The magnetization curve of the spin-(½, 3/2) Heisenberg chain

Each cell n ∈ ℤ has spins aₙ and bₙ of lengths ½ and 3/2 (ħ = 1), and

H = H₀ − h Sᶻ_total, with H₀ = Σₙ [aₙ·bₙ + bₙ·aₙ₊₁].

Bound M, the ground state's Sᶻ per cell, for h ≥ 0.

Bounds on energies, M and h are rounded outwards (lower ones down, upper ones up). Widths come from the printed bounds.

Let e(h) be the ground-state energy per cell. At h = 2.8, the translates of

K = 0.5 a₁·b₁ + 0.5 a₂·b₂ + 0.5 b₁·a₂ + 0.5 b₂·a₃ − 0.75 aᶻ₁ − 1.3 aᶻ₂ − 0.75 aᶻ₃ − 1.4 bᶻ₁ − 1.4 bᶻ₂

add up to H. The lowest sectors of K begin at −4.785 for total Sᶻ = 3/2 (20 states), −4.782 for 5/2 (12), −4.642 for 7/2 (5) and −4.1 for 9/2 (1). So e(2.8) ≥ −4.785.

Below, L ≤ e comes in the same way from clusters of up to seven spins, with the best added operator that cancels between translates. These are separate certificates, which are not printed, and L(2.8) = −4.76803 improves on the bound from K. A matrix-product state with ⟨H₀⟩ ≤ ε and magnetization m (both rounded safely) gives e ≤ U = ε − hm, rounded up. Reversing all spins shows that M ≥ 0 for h > 0. A ground state at h is a trial state at h′, so (h′ − h)M ≤ U(h) − L(h′), and the best h′ on each side gives the last column. A cluster certificate proves M = 2 for h > 4.001.

h | ε | m | U | L | proved M
0 | −1.9672 | 1 | −1.9672 | −1.969 | within ±1.01
0.4 | −1.96723 | 1 | −2.36723 | −2.36801 | 0.9955 to 1.0004
0.8 | −1.96723 | 1 | −2.76723 | −2.768 | 0.9980 to 1.0004
1.2 | −1.96723 | 1 | −3.16723 | −3.168 | 0.9990 to 1.0005
1.6 | −1.96723 | 1 | −3.56723 | −3.56801 | 0.9993 to 1.0007
2 | −1.96723 | 1 | −3.96723 | −3.96801 | 0.9995 to 1.0010
2.4 | −1.96723 | 1 | −4.36723 | −4.36802 | 0.9996 to 1.0020
2.8 | −1.96723 | 1 | −4.76723 | −4.76803 | 0.99 to 1.24
3.2 | −0.9789 | 1.333 | −5.2445 | −5.261 | 1.19 to 1.49
3.6 | −0.2465 | 1.5482 | −5.82 | −5.837 | 1.39 to 1.71
4 | 1.50001 | 2 | −6.49999 | −6.50001 | 1.65 to 2
4.4 | 1.5 | 2 | −7.3 | −7.3 | 2

The trial energy −1.96723 − h exceeds L(0) by at most 0.00177 and L(2.8) by at most 0.0008, so 1 − 0.00177/h ≤ M ≤ 1 + 0.0008/(2.8 − h) in between. For 0.7 ≤ h ≤ 2.1, this keeps M within 0.9974 to 1.0012, where 1 is 1/2 of saturation. The trial state at h = 0.4 has, averaged over n, ⟨aᶻₙ⟩ = −0.357, ⟨bᶻₙ⟩ = 1.357, ⟨aₙ·bₙ⟩ = −0.984 and ⟨bₙ·aₙ₊₁⟩ = −0.984.

At h = 1.6, the rows 0.4 and 2.8 give (−2.36801 + 3.56723)/1.2 ≤ M ≤ (−3.56723 + 4.76803)/1.2. That interval depends on the cluster (a run of sites in the order a₁, b₁, a₂, …) as follows. The row a₁…a₃ beats the −4.785 of K on the same cluster, because K has only simple weights and no other added operator.

best of up to three clusters of each length, by the sum of both L | L(0.4) | L(2.8) | M(1.6) | width, as a part of saturation | time
b₁a₂b₂ | −2.431 | −5.093 | 0.94 to 1.28 | 17% | 0.1 s
a₁…b₂ | −2.40001 | −4.80001 | 0.972 to 1.028 | 2.8% | 0.2 s
a₁…a₃ | −2.383 | −4.781 | 0.986 to 1.012 | 1.3% | 0.2 s
a₁…b₃ | −2.3716 | −4.7716 | 0.9963 to 1.0037 | 0.37% | 0.9 s
first table (up to 7 spins) | −2.36801 | −4.76803 | 0.9993 to 1.0007 | 0.070% | 6 s

The rounded table can't prove an exactly flat plateau, but it limits how wide one can be. A state of magnetization M has ⟨H₀⟩ ≥ L + hM for every row of the first table. To be a ground state it must lie at or below every trial energy, which is possible only between the fields listed here for chosen values of M.

M | ⟨H₀⟩ ≥ | lowest h | highest h
0 | −1.969 | 0 | (−1.96723 + 1.969)/1 ≤ 0.01
1 | −1.968 | 0 | (−0.9789 + 1.968)/(1.333 − 1) ≤ 2.98